A Peierls distortion of the infinite-U Hubbard model on the two-leg ladder at n = 1/2

Spin-½ electrons move on an infinite one-dimensional lattice with sites A, B, C and D in each cell, and the operators c are projected so that no site is doubly occupied. Each cell's bonds, with the far end's cell offset in brackets, are of two types:
  α (legs): A–C, B–D, C–A(1), D–B(1), with t = 1
  β (rungs): A–B, C–D, with t = 0.5
Each site has three bonds.

  H = −Σ_bonds t T_ij,

with T_ij = Σ_σ (c†_iσ c_jσ + h.c.) and n_i = n_i↑ + n_i↓. There are n = 1/2 electrons per site, or 2 per cell, and e is the ground-state energy per site. A static distortion multiplies t by 1 + u on A–C and D–B(1), and by 1 − u on B–D and C–A(1), at an elastic cost Ku² per site, with |u| ≤ 1. For which K does the minimum of Φ = e(u) + Ku² provably lie at u ≠ 0, and where?

Bounds on e, Φ and |u| are rounded outwards (lower ones down, upper ones up), and the limits on K down. Gaps come from the printed numbers.

Lower bounds come from Anderson's argument. In a symmetry-averaged state equivalent terms have equal means, so one cell of H − μ Σ n_i has the same mean as any cluster operator h with the same total coefficient for each type of term. That mean is at least the lowest level of h over all particle numbers. All sites are equivalent. At u ≠ 0 only the symmetries that keep the distortion count, so some types split. The coefficients are optimized on the sites A0 B0 C0 D0 B1, and then on A0 B0 C0 D0 A1 B1 C1 D1 A2 B2, there with T_ij and S_i·S_j allowed on further pairs (S_i the spin at i), in 8 s a point. Sites are named by position, so B1 is site B of cell 1. Upper bounds are from matrix-product states of bond dimension up to 56. The gap between the two is given relative to the energy 0.6808 that the undistorted trial state gains over uncorrelated sites, filled at random. These have energy 0.

At u = 0, with sites numbered from 1 as listed, the coefficients on five sites, at μ = 0.1, round to
  h = −0.32 T_13 − 1.88 T_24 − 1.8 T_45 − 0.24 T_12 − 0.76 T_34 − 0.1 n_1 − 0.1 n_2 − 0.1 n_3 − 0.07 n_4 − 0.03 n_5.
With 0, 1, 2, … electrons the lowest levels are about 0.00, −2.79, −3.413, −3.411, −3.05, −0.40. The proved minimum gives e ≥ [−3.4127 + 0.1 × 2]/4 ≥ −0.8032. A separate certificate, not shown, has less rounded coefficients, and its own minimum over all particle numbers gives −0.8030.

At u = 0.5, the coefficients on five sites, at μ = 0.08, round to
  h = −0.65 T_13 − 2.35 T_45 − T_24 − 0.13 T_12 − 0.87 T_34 − 0.13 n_1 − 0.03 n_2 − 0.14 n_3 − 0.02 n_4.
The levels are about 0.00, −2.73, −3.553, −3.553, −3.01, −0.32. The proved minimum gives e ≥ [−3.5534 + 0.08 × 2]/4 ≥ −0.8484. A separate certificate with less rounded coefficients gives −0.8483.

The table's other lower bounds, including all those on 10 sites, come from separate certificates that are not shown. Unless stated otherwise, what follows uses the better lower bound in each row.
u | lower bound, 5 sites | lower bound, 10 sites | upper bound | gap
0 | −0.8030 | −0.7139 | −0.6808 | 4.9%
0.1 | −0.8034 | −0.7174 | – | –
0.2 | −0.8074 | −0.7283 | −0.7032 | 3.7%
0.3 | −0.8159 | −0.7464 | −0.7284 | 2.6%
0.4 | −0.8295 | −0.7715 | −0.7596 | 1.7%
0.5 | −0.8483 | −0.8026 | −0.7953 | 1.1%
0.6 | −0.8730 | −0.8387 | −0.8346 | 0.60%
0.8 | −0.9384 | −0.9222 | −0.9212 | 0.15%
1 | −1.0176 | −1.0158 | – | –

The lattice distorts if some trial state has Φ below the lower bound at u = 0:
  u = 0.2: −0.7032 is too high
  u = 0.3: (−0.7139 + 0.7284)/0.3² proves it for K < 0.161
  u = 0.4: (−0.7139 + 0.7596)/0.4² proves it for K < 0.285
  u = 0.5: (−0.7139 + 0.7953)/0.5² proves it for K < 0.325
  u = 0.6: (−0.7139 + 0.8346)/0.6² proves it for K < 0.335
  u = 0.8: (−0.7139 + 0.9212)/0.8² proves it for K < 0.323
So u ≠ 0 for every K < 0.335. The bound from five sites would reach K < 0.184. If the trial energy at u = 0 were exact, the limit would be 0.560.

A symmetry reverses u, and e is concave in u since H is linear in it. So between grid points e lies above the chords of the lower bounds. At K = 0.27 the best trial state has Φ ≤ −0.9212 + 0.27 × 0.8² ≤ −0.7484.
range of u | slope of the chord | Φ is at least | verdict
0 to 0.1 | −0.035 | −0.7151 | excluded
0.1 to 0.2 | −0.109 | −0.7175 | excluded
0.2 to 0.3 | −0.181 | −0.7221 | excluded
0.3 to 0.4 | −0.251 | −0.7283 | excluded
0.4 to 0.5 | −0.311 | −0.7351 | excluded
0.5 to 0.6 | −0.361 | −0.7415 | excluded
0.6 to 0.8 | −0.4175 | −0.7496 | possible
0.8 to 1 | −0.468 | −0.7506 | possible
Solving for the crossings, and rounding outwards, leaves 0.7 ≤ |u| ≤ 0.96.

At K = 0.18, u = 0.8 gives Φ ≤ −0.8060, which leaves 0.79 ≤ |u| ≤ 1. At K = 0.5, u = 0.3 gives Φ ≤ −0.6834, which leaves |u| ≤ 0.47. At K = 2, u = 0 gives Φ ≤ −0.6808, which leaves |u| ≤ 0.15.